The best order of 8 unequal inverse-square repellers in a linear harmonic trap

8 classical particles move on the x axis: 3 of kind A (charge q = 1, trap energy 0.5x²), 4 of kind B (charge q = 4, trap energy 0.5x²) and 1 of kind C (charge q = 6, trap energy 0.5x²). A pair at distance r adds qq′/r². Find the order in the ground state, and enclose its energy E₀.

Bounds, including the cost of other orders, are rounded outwards (lower ones down, upper ones up), and the closest rival's energy down and its slack up. Percentages come from the printed bounds.

Clusters first. Write each trap energy as kx²/2. The k total 8, so Lagrange's identity bounds the trap energy below by Σ_pairs kk′r²/16, and each pair can be minimized alone.
pair | number | energy | best r | minimum
AA | 3 | (1/16)r² + 1/r² | 2 | 0.5000
AB | 12 | (1/16)r² + 4/r² | 2.828 | 1.0000
AC | 3 | (1/16)r² + 6/r² | 3.13 | 1.2247
BB | 6 | (1/16)r² + 16/r² | 4 | 2.0000
BC | 4 | (1/16)r² + 24/r² | 4.427 | 2.4495
So E₀ ≥ 38.97. The sum of a triple's three such pair energies has the minimum (certified as below) AAA 1.837 (×1), AAB 2.849 (×12), AAC 3.301 (×3), BAB 4.243 (×18), BAC 4.881 (×12), BBB 7.348 (×4), BBC 8.263 (×6). Each pair lies in 6 triples, and dividing the total by 6 gives E₀ ≥ 43.30. The 70 clusters of 4, divided by 15, give 48.81. The 56 clusters of 5, divided by 20, give 54.18.

In a fixed order each pair energy is convex in x′ − x, so it lies above its tangent at trial positions, a constant force 2qq′/r³. The particles then decouple. With G the net force on one from the others, minimizing kx²/2 − Gx gives E ≥ E_trial − Σ (kx − G)²/(2k) for that whole order. Take BBBAAABC at −4.981, −2.995, −1.265, −0.139, 0.595, 1.345, 2.575, 4.867. For each later particle, a row gives the distance, the pair energy and the force on that particle.
B₁ | 1.986, 4.05659, 4.0852 | 3.716, 1.15869, 0.6236 | 4.842, 0.17061, 0.0705 | 5.576, 0.12865, 0.0461 | 6.326, 0.09995, 0.0316 | 7.556, 0.28024, 0.0742 | 9.848, 0.24747, 0.0503
B₂ | 1.73, 5.34599, 6.1803 | 2.856, 0.49039, 0.3434 | 3.59, 0.31036, 0.1729 | 4.34, 0.21236, 0.0979 | 5.57, 0.51571, 0.1852 | 7.862, 0.38828, 0.0988
B₃ | 1.126, 3.15488, 5.6037 | 1.86, 1.1562, 1.2432 | 2.61, 0.58719, 0.45 | 3.84, 1.08507, 0.5651 | 6.132, 0.63827, 0.2082
A₄ | 0.734, 1.85613, 5.0576 | 1.484, 0.45408, 0.612 | 2.714, 0.54305, 0.4002 | 5.006, 0.23943, 0.0957
A₅ | 0.75, 1.77778, 4.7407 | 1.98, 1.0203, 1.0306 | 4.272, 0.32877, 0.1539
A₆ | 1.23, 2.64393, 4.2991 | 3.522, 0.4837, 0.2747
B₇ | 2.292, 4.56859, 3.9866
particle | G | kx | slack
B₁ | −4.9815 | −4.981 | 1.3×10⁻⁷
B₂ | −2.9933 | −2.995 | 1.4×10⁻⁶
B₃ | −1.2663 | −1.265 | 8.5×10⁻⁷
A₄ | −0.1479 | −0.139 | 4.0×10⁻⁵
A₅ | 0.5946 | 0.595 | 8.0×10⁻⁸
A₆ | 1.3584 | 1.345 | 9.0×10⁻⁵
B₇ | 2.5678 | 2.575 | 2.6×10⁻⁵
C₈ | 4.8682 | 4.867 | 7.2×10⁻⁷
The rows' pair energies sum to 6.1422 + 7.26309 + 6.62161 + 3.09269 + 3.12685 + 3.12763 + 4.56859, and the trap adds 33.94065. The minimum for BBBAAABC is therefore in [67.8831, 67.8834].

trial for BBBAAABC | lower | upper | gap/E₀
equal spacing 1.4 from −4.9, matched to the equilibrium | −281 | 84 | 538%
equilibrium rounded to 0.1 | 62.7 | 68.1 | 8.0%
equilibrium rounded to 0.01 | 67.77 | 67.89 | 0.18%
equilibrium rounded to 0.001 | 67.88317 | 67.88333 | 0.00024%
Measured from the final upper bound, the cluster bounds leave 43%, 36%, 28% and 20%.

The closest rival, BBAAABBC, taken at −4.66, −2.64, −1.41, −0.66, 0.07, 1.19, 2.92, 5.19, has the unbalanced forces 0.06, −0.065, −0.011, −0.083, 0.036, 0.022, 0.035, 0.005, so it can't go below its energy less its slack, 68.050 − 0.009 = 68.041. Certifying all 140 orders (up to reflection) at their equilibria, in interval arithmetic, took 0.3 s. The table has the lowest 14 and the highest two.
rank | order | spacings | E, at least
1 | BBBAAABC | 1.99, 1.73, 1.13, 0.73, 0.75, 1.23, 2.29 | 67.88332
2 | BBAAABBC | 2.01, 1.23, 0.75, 0.73, 1.12, 1.73, 2.27 | 68.049
3 | BBABAABC | 2.00, 1.26, 1.14, 1.11, 0.76, 1.24, 2.29 | 68.266
4 | BBAABABC | 2.00, 1.24, 0.76, 1.10, 1.14, 1.26, 2.28 | 68.320
5 | BBBAABAC | 1.98, 1.72, 1.13, 0.75, 1.14, 1.20, 1.77 | 69.67
6 | BBBAAACB | 1.98, 1.73, 1.13, 0.74, 0.76, 1.40, 2.22 | 69.89
7 | BABAABBC | 1.52, 1.18, 1.14, 0.75, 1.13, 1.73, 2.26 | 70.01
8 | BBABABAC | 1.99, 1.26, 1.13, 1.13, 1.17, 1.19, 1.77 | 70.25
9 | BBABAACB | 1.99, 1.26, 1.14, 1.11, 0.77, 1.41, 2.21 | 70.35
10 | BBAAABCB | 2.01, 1.23, 0.75, 0.73, 1.12, 1.94, 2.19 | 70.40
11 | BABABABC | 1.51, 1.18, 1.17, 1.13, 1.14, 1.26, 2.27 | 70.48
12 | BBAABACB | 2.00, 1.23, 0.76, 1.10, 1.15, 1.45, 2.20 | 70.50
13 | BBAABBAC | 2.00, 1.23, 0.76, 1.10, 1.62, 1.19, 1.76 | 70.76
14 | BABBAABC | 1.51, 1.17, 1.62, 1.10, 0.76, 1.23, 2.28 | 70.87
139 | AABCBBBA | 0.85, 1.08, 1.74, 1.74, 1.57, 1.65, 1.20 | 93.23
140 | AABBCBBA | 0.85, 1.08, 1.56, 1.74, 1.76, 1.65, 1.19 | 93.38
The first equilibrium's energy is at most 67.88333. So 67.88332 ≤ E₀ ≤ 67.88333, and the ground state is BBBAAABC. Any inequivalent order costs at least 0.16 more, about 0.24% of E₀.